Stark shift of thiophene-2-thiol at 2 kV/cm

Treat thiophene-2-thiol (SMILES Sc1cccs1), with the dihedral S–C–S–H near 80°, as a rigid rotor with principal axes a, b and c, ignoring nuclear spin and any torsion or inversion (whose tunnelling can average away a component of a real dipole). Its calculated dipole (B3LYP/def2-SVPD) is 1.2 D along the a axis, 0.47 D along the b axis and 0.73 D along the c axis. With no angular momentum about the field, a state is a function of the field's direction n = (x, y, z) in the frame (a, b, c). In GHz, with its rounded rotational constants, a coupling of 0.5034 per D·kV/cm and L = −i n×∇ on the unit sphere,

H = 5.26 L_x² + 1.83 L_y² + 1.37 L_z² − 1.21x − 0.47y − 0.73z.

Bound its lowest eigenvalue E, and how well 2 kV/cm orients the dipole. All claims are about this model, not about experiment.

Bounds, including derived ones and any figure marked "at least", are rounded outwards (lower ones down, upper ones up), and the field term's minimum is rounded down. Gaps and percentages come from the printed bounds.

The field term alone gives E ≥ −1.48927. To use the kinetic energy, take Barta's bound E ≥ min Hψ/ψ with ψ = exp(k·n). The linear part of this local energy is (3.2k_x − 1.21)x + (6.63k_y − 0.47)y + (7.09k_z − 0.73)z, and the rest is −5.26(n×k)_x² − 1.83(n×k)_y² − 1.37(n×k)_z². Cancelling the linear part, with k ≈ (0.378, 0.0709, 0.103), proves E ≥ −0.320. The better choice k = (0.33, 0.065, 0.096) has

Hψ/ψ ≈ −0.154x − 0.03905y − 0.04936z − 0.02265x² + 0.05877xy + 0.11595xz − 0.19767y² + 0.06564yz − 0.22151z².

Add 0.2497(x² + y² + z² − 1), which is zero, and complete the squares:

0.227(x + 0.1294y + 0.2553z − 0.3391)² + 0.04823(y + 0.525z − 0.1982)² + 9.415×10⁻⁵ (z − 0.003944)² − 0.27771.

Done in exact fractions, this gives E ≥ −0.2778.

From above, k = (0.36, 0.07, 0.1) has |⟨n⟩| = coth 2|k| − 1/(2|k|) = 0.2441641, with |k| = 0.3801316, and energy (0.2441641/0.3801316)(1.6·0.36² + 3.315·0.07² + 3.545·0.1² − 1.21·0.36 − 0.47·0.07 − 0.73·0.1). Hence E ≤ −0.18141.

For a convergent ladder, keep the spherical harmonics up to J, and within the rest replace the field term by its minimum, about −1.48927. That lowers H and leaves only shell J + 1 coupled; higher shells lie above 1.37(J + 2)(J + 3) − 1.48927. At J = 0 the coupled levels solve E = −1.21²/[3(1.711 − E)] − 0.47²/[3(5.141 − E)] − 0.73²/[3(5.601 − E)], and the bound is the least of all these.

J | lower | Ritz (upper) | gap/|E| | time
0 | −0.29 | 0 | 159% | 4 ms
1 | −0.1824 | −0.1796 | 1.5% | 4 ms
2 | −0.1819586 | −0.1819530 | 0.0031% | 5 ms
3 | −0.18195815 | −0.18195814 | 5.5×10⁻⁶% | 7 ms

So the exponentials miss E by 53% from below and 0.30% from above, and the ladder passes them at J = 1 and J = 2. Second-order perturbation theory, −(1.21²/3.2 + 0.47²/6.63 + 0.73²/7.09)/3 = −0.18867, is too low by at least 0.0067. Harmonic libration about the field, with quanta 2.230 and 2.892, gives half their sum less 1.48927, or 1.0717, too high by at least 1.2. Taken alone, the dipole along a gives [−0.14757, −0.14756], the dipole along b gives [−0.011094, −0.011093] and the dipole along c gives [−0.024994, −0.024993]; their sum is too low by at least 0.0016.

E is concave in the field, and its slope against the relative field is −√(1.21² + 0.47² + 0.73²)⟨cos⟩, for the angle between dipole and field. At 1.98 and 2.02 kV/cm it is at least −0.178459 and −0.185489, against at most −0.181958 midway. So (−0.178459 + 0.181958)/0.01 ≤ √(1.21² + 0.47² + 0.73²)⟨cos⟩ ≤ (−0.181958 + 0.185489)/0.01, and for thiophene-2-thiol ⟨cos⟩ lies in [0.2349, 0.2371]. The last Ritz state has ⟨n⟩ = (0.234, 0.045, 0.065), uncertified, for a dipole along (0.812, 0.316, 0.49). The next eigenvalue of this H, 3.2 above E without a field, lies in [3.269088, 3.269090] by the last row's matrices, which is 3.45104 to 3.45105 above it.

Gaps and ratios use the printed bounds unless stated. Intermediate decimals and uncertified values are each rounded from full precision, but the libration estimate uses the printed ones. The comparisons with E use the table's best bounds, which are tighter than the worked exponentials'.